The equation of state of the mass-imbalanced Hubbard model on the diamond chain

Spin-½ electrons move on an infinite one-dimensional lattice with sites A, B and C in each cell. Each cell's bonds, with the far end's cell offset in brackets, are A–B, A–C, B–A(1), C–A(1). Coordination numbers are 4 for A, and 2 for B and C.

  H = Σ_bonds [−t↑ T↑_ij − t↓ T↓_ij] + Σ_sites U d_i,

with T↑_ij = c†_i↑ c_j↑ + h.c., T↓_ij = c†_i↓ c_j↓ + h.c., n_i = n_i↑ + n_i↓ and d_i = n_i↑ n_i↓. Here t↑ = 1, t↓ = 0.5 and U = 8. Let e(n) be the ground-state energy per site at n electrons per site. What do bounds on it prove about the chemical potential, the charge gap at n = 2/3 and phase separation?

Bounds are rounded outwards (lower ones down, upper ones up), the lines' intercepts down and trial values Φ up. Percentages come from the printed numbers.

Lower bounds come from Anderson's argument. In a symmetry-averaged state equivalent terms have equal means, so one cell of H − μ Σ n_i has the same mean as any cluster operator h with the same total coefficient for each type of term. That mean is at least the lowest level of h over all particle numbers. The equivalent sites are B ~ C. The coefficients are optimized on the sites A0 B0 C0 A1, and then on A0 B0 C0 A1 B1 C1 A2 B2, in 8 s a point. Sites are named by position, so B1 is site B of cell 1. Upper bounds are from matrix-product states of bond dimension up to 56. The gap between the two is given relative to the energy that the upper bound gains over uncorrelated sites, filled at random so as to minimize just the on-site terms.

At n = 2/3, with sites numbered from 1 as listed, the coefficients on four sites, at μ = 0.57, round to
  h = −2(T↓_12 + T↓_13 + T↓_24 + T↓_34)/4 − 4(T↑_12 + T↑_13 + T↑_24 + T↑_34)/4 + 8(d_1 + d_4)/2 + 16(d_2 + d_3)/2 − 0.57(n_1 + n_4)/2 − 1.14(n_2 + n_3)/2.
With 0, 1, 2, … electrons the lowest levels are about 0.00, −2.43, −3.288, −3.288, −2.79, 0.78, 4.85, 12.28, 20.58. The proved minimum gives e ≥ [−3.2878 + 0.57 × 2]/3 ≥ −0.716.

The table's other lower bounds, including all those on 8 sites, come from separate certificates that are not shown. Unless stated otherwise, what follows uses the better lower bound in each row. Each certificate holds at every density, as a line of slope μ below e(n).
n | lower bound, 4 sites | lower bound, 8 sites | upper bound | uncorrelated sites | gap | the better bound's line
1/6 | −0.472 | −0.441 | −0.424 | 0 | 4.0% | −0.102 − 2.037n
1/3 | −0.718 | −0.639 | −0.600 | 0 | 6.5% | −0.473 − 0.5n
1/2 | −0.808 | −0.680 | −0.624 | 0 | 9.0% | −0.744 + 0.127n
2/3 | −0.716 | −0.641 | −0.610 | 0 | 5.1% | −0.882 + 0.361n
5/6 | −0.567 | −0.497 | −0.461 | 0 | 7.8% | −1.457 + 1.151n
1 | −0.334 | −0.234 | −0.224 | 0 | 4.5% | −4.233 + 3.999n
7/6 | 0.766 | 0.836 | 0.897 | 1.333 | 14% | −7.155 + 6.849n
Exactly, e(0) = 0 and e(2) = 8.

Since e is convex, its slopes on either side of n lie between those of any chords to a lower and a higher density. The best chords give:
  n = 1/6: μ ≥ (−0.441 − 0)/(1/6) ≥ −2.65 and μ ≤ (−0.600 + 0.441)/(1/6) ≤ −0.95
  n = 1/3: μ ≥ (−0.639 + 0.424)/(1/6) ≥ −1.29 and μ ≤ (−0.610 + 0.639)/(1/3) ≤ 0.09
  n = 1/2: μ ≥ (−0.680 + 0.600)/(1/6) ≥ −0.48 and μ ≤ (−0.610 + 0.680)/(1/6) ≤ 0.42
  n = 2/3: μ ≥ (−0.641 + 0.624)/(1/6) ≥ −0.11 and μ ≤ (−0.461 + 0.641)/(1/6) ≤ 1.08
  n = 5/6: μ ≥ (−0.497 + 0.610)/(1/6) ≥ 0.67 and μ ≤ (−0.224 + 0.497)/(1/6) ≤ 1.64
  n = 1: μ ≥ (−0.234 + 0.461)/(1/6) ≥ 1.36 and μ ≤ (0.897 + 0.234)/(1/6) ≤ 6.79
  n = 7/6: μ ≥ (0.836 + 0.224)/(1/6) ≥ 6.36 and μ ≤ (8 − 0.836)/(5/6) ≤ 8.60
The charge gap at n = 2/3, the jump of the slope, is at most 1.08 + 0.11 = 1.19. Chords cannot show that it is positive.

If two densities coexist, e is linear between them. That rules out these pairs, and any that enclose them:
  0 and 1/3: mixed with weights 1/2 and 1/2, they have energy at least −0.320, but e(1/6) ≤ −0.424;
  1/6 and 1/2: mixed with weights 1/2 and 1/2, they have energy at least −0.561, but e(1/3) ≤ −0.600;
  1/2 and 5/6: mixed with weights 1/2 and 1/2, they have energy at least −0.589, but e(2/3) ≤ −0.610;
  2/3 and 1: mixed with weights 1/2 and 1/2, they have energy at least −0.438, but e(5/6) ≤ −0.461;
  5/6 and 7/6: mixed with weights 1/2 and 1/2, they have energy at least 0.169, but e(1) ≤ −0.224;
  1 and 2: mixed with weights 5/6 and 1/6, they have energy at least 1.138, but e(7/6) ≤ 0.897.

At a given μ the density minimizes e − μn. A line a + sn and a trial value Φ of e − μn then require a + (s − μ)n ≤ Φ.
  At μ = −0.5 the state with n = 1/3 reaches −0.433, so n ≥ (−0.433 + 0.102)/(−2.037 + 0.5) ≥ 0.21 and n ≤ (−0.433 + 0.744)/(0.127 + 0.5) ≤ 0.50.
  At μ = 1.5 the state with n = 1 reaches −1.724, so n ≥ (−1.724 + 1.457)/(1.151 − 1.5) ≥ 0.76 and n ≤ (−1.724 + 4.233)/(3.999 − 1.5) ≤ 1.01.
  At μ = 3.5 the state with n = 1 reaches −3.724, so n ≥ (−3.724 + 1.457)/(1.151 − 3.5) ≥ 0.96 and n ≤ (−3.724 + 4.233)/(3.999 − 3.5) ≤ 1.03.
  At μ = 5 the state with n = 1 reaches −5.224, so n ≥ (−5.224 + 4.233)/(3.999 − 5) ≥ 0.99 and n ≤ (−5.224 + 7.155)/(6.849 − 5) ≤ 1.05.